A Jastrow factor for the transverse-field Ising model on a tree of eight sites

Each site has a spin ½ with Pauli matrices X, Y, Z, and a string is a product of these. Enclose the lowest eigenvalue E₀ of
  (a) H = Z₁Z₂ + Z₂Z₃ + Z₃Z₄ + Z₃Z₅ + Z₄Z₆ + Z₅Z₇ + Z₇Z₈ − 4X₁ − 4X₂ − 4X₃ − 4X₄ − 4X₅ − 4X₆ − 4X₇ − 4X₈
  (b) H = Z₁Z₂ + 2Z₂Z₃ + 2Z₃Z₄ + Z₃Z₅ + Z₄Z₆ + 2Z₅Z₇ + Z₇Z₈ − X₁ − 3X₂ − 4X₃ − 3X₄ − 4X₅ − X₆ − 3X₇ − 3X₈

Bounds are rounded outwards (lower ones down, upper ones up). Percentages come from the rounded numbers as printed.

(a) Call a bond broken if its ZZ term is positive, and let ψ be the product of a factor x for each broken bond. No off-diagonal element of H is positive, so the least value of Hψ/ψ is a lower bound (Barta). Flipping a spin multiplies ψ by x for each of its bonds that breaks, and by 1/x for each that heals. Divide the size of each ZZ coupling into shares for its first and second site. Then Hψ/ψ is a sum over sites of a field term, the coefficient of X times those factors, and a bond term, the shares of the broken bonds minus those of the others. Each site can be minimized separately. Take
bond | x | shares of its two sites
1–2 | 7/8 | 1/2, 1/2
2–3 | 7/8 | 1/2, 1/2
3–4 | 7/8 | 1/2, 1/2
3–5 | 7/8 | 1/2, 1/2
4–6 | 7/8 | 1/2, 1/2
5–7 | 7/8 | 1/2, 1/2
7–8 | 7/8 | 1/2, 1/2
Each line names a site's bonds, and gives its field term plus its bond term for every pattern, in binary order with 1 for broken (00, 01, 10, 11 for two bonds):
  sites 1 (1–2), 6 (4–6) and 8 (7–8), x = (7/8), shares (1/2): −7/2 − 1/2, −32/7 + 1/2; least −57/14
  sites 2 (1–2, 2–3), 4 (3–4, 4–6), 5 (3–5, 5–7) and 7 (5–7, 7–8), x = (7/8, 7/8), shares (1/2, 1/2): −49/16 − 1, −4, −4, −256/49 + 1; least −207/49
  site 3 (2–3, 3–4, 3–5), x = (7/8, 7/8, 7/8), shares (1/2, 1/2, 1/2): −343/128 − 3/2, −7/2 − 1/2, −7/2 − 1/2, −32/7 + 1/2, −7/2 − 1/2, −32/7 + 1/2, −32/7 + 1/2, −2048/343 + 3/2; least −3067/686
So E₀ ≥ −57/14 − 207/49 − 3067/686 − 207/49 − 207/49 − 57/14 − 207/49 − 57/14 ≥ −33.5831.

For an upper bound, take the state with X₁ = X₂ = X₃ = X₄ = X₅ = X₆ = X₇ = X₈ = 1. Only products of the fixed strings have nonzero means, so ⟨Z₁Z₂⟩ = ⟨Z₂Z₃⟩ = ⟨Z₃Z₄⟩ = ⟨Z₃Z₅⟩ = ⟨Z₄Z₆⟩ = ⟨Z₅Z₇⟩ = ⟨Z₇Z₈⟩ = 0. This gives ⟨H⟩ = −4 − 4 − 4 − 4 − 4 − 4 − 4 − 4 = −32.

Hence −33.5831 ≤ E₀ ≤ −32, a gap of 4.9% of the trial energy's depth below the spectrum's mean (at 0). Numerically (uncertified) E₀ ≈ −32.4392, so the lower bound has 72% of the slack.

(b) Take
bond | x | shares of its two sites
1–2 | 3/4 | 1/4, 3/4
2–3 | 4/5 | 3/4, 5/4
3–4 | 4/5 | 1, 1
3–5 | 7/8 | 1/4, 3/4
4–6 | 3/4 | 3/4, 1/4
5–7 | 3/4 | 1, 1
7–8 | 4/5 | 1/2, 1/2
The site terms are
  sites 1 (1–2) and 6 (4–6), x = (3/4), shares (1/4): −3/4 − 1/4, −4/3 + 1/4; least −13/12
  site 2 (1–2, 2–3), x = (3/4, 4/5), shares (3/4, 3/4): −9/5 − 3/2, −45/16, −16/5, −5 + 3/2; least −7/2
  site 3 (2–3, 3–4, 3–5), x = (4/5, 4/5, 7/8), shares (5/4, 1, 1/4): −56/25 − 5/2, −512/175 − 2, −7/2 − 1/2, −32/7, −7/2, −32/7 + 1/2, −175/32 + 2, −50/7 + 5/2; least −862/175
  site 4 (3–4, 4–6), x = (4/5, 3/4), shares (1, 3/4): −9/5 − 7/4, −16/5 − 1/4, −45/16 + 1/4, −5 + 7/4; least −71/20
  site 5 (3–5, 5–7), x = (7/8, 3/4), shares (3/4, 1): −21/8 − 7/4, −14/3 + 1/4, −24/7 − 1/4, −128/21 + 7/4; least −53/12
  site 7 (5–7, 7–8), x = (3/4, 4/5), shares (1, 1/2): −9/5 − 3/2, −45/16 − 1/2, −16/5 + 1/2, −5 + 3/2; least −7/2
  site 8 (7–8), x = (4/5), shares (1/2): −12/5 − 1/2, −15/4 + 1/2; least −13/4
So E₀ ≥ −13/12 − 7/2 − 862/175 − 71/20 − 53/12 − 13/12 − 7/2 − 13/4 ≥ −25.3091.

For an upper bound, take these blocks side by side (unnormalized, with Z = 1 on ↑):
  |↑⟩ + |↓⟩ on site 1, with ⟨X₁⟩ = 1, ⟨Z₁⟩ = 0
  4|↑↑↑⟩ + 5|↑↑↓⟩ + 7|↑↓↑⟩ + 5|↑↓↓⟩ + 5|↓↑↑⟩ + 7|↓↑↓⟩ + 5|↓↓↑⟩ + 4|↓↓↓⟩ on sites 2, 3 and 4, with ⟨X₂⟩ = ⟨X₄⟩ = 22/23, ⟨Z₂⟩ = ⟨Z₃⟩ = ⟨Z₄⟩ = 0, ⟨X₃⟩ = 106/115, ⟨Z₂Z₃⟩ = ⟨Z₃Z₄⟩ = −33/115
  3|↑↑↑⟩ + 4|↑↑↓⟩ + 5|↑↓↑⟩ + 4|↑↓↓⟩ + 4|↓↑↑⟩ + 5|↓↑↓⟩ + 4|↓↓↑⟩ + 3|↓↓↓⟩ on sites 5, 7 and 8, with ⟨X₅⟩ = ⟨X₈⟩ = 32/33, ⟨Z₅⟩ = 0, ⟨X₇⟩ = 31/33, ⟨Z₅Z₇⟩ = ⟨Z₇Z₈⟩ = −8/33
  |↑⟩ + |↓⟩ on site 6, with ⟨X₆⟩ = 1, ⟨Z₆⟩ = 0
A term's mean is the product of its parts' means in the blocks. This gives ⟨H⟩ = 2·(−33/115) + 2·(−33/115) + 2·(−8/33) − 8/33 − 1 − 3·(22/23) − 4·(106/115) − 3·(22/23) − 4·(32/33) − 1 − 3·(31/33) − 3·(32/33) = −7903/345 ≤ −22.9072.

Hence −25.3091 ≤ E₀ ≤ −22.9072, a gap of 10% of the trial energy's depth below the spectrum's mean (at 0). Numerically E₀ ≈ −23.2776, so the lower bound has 85% of the slack.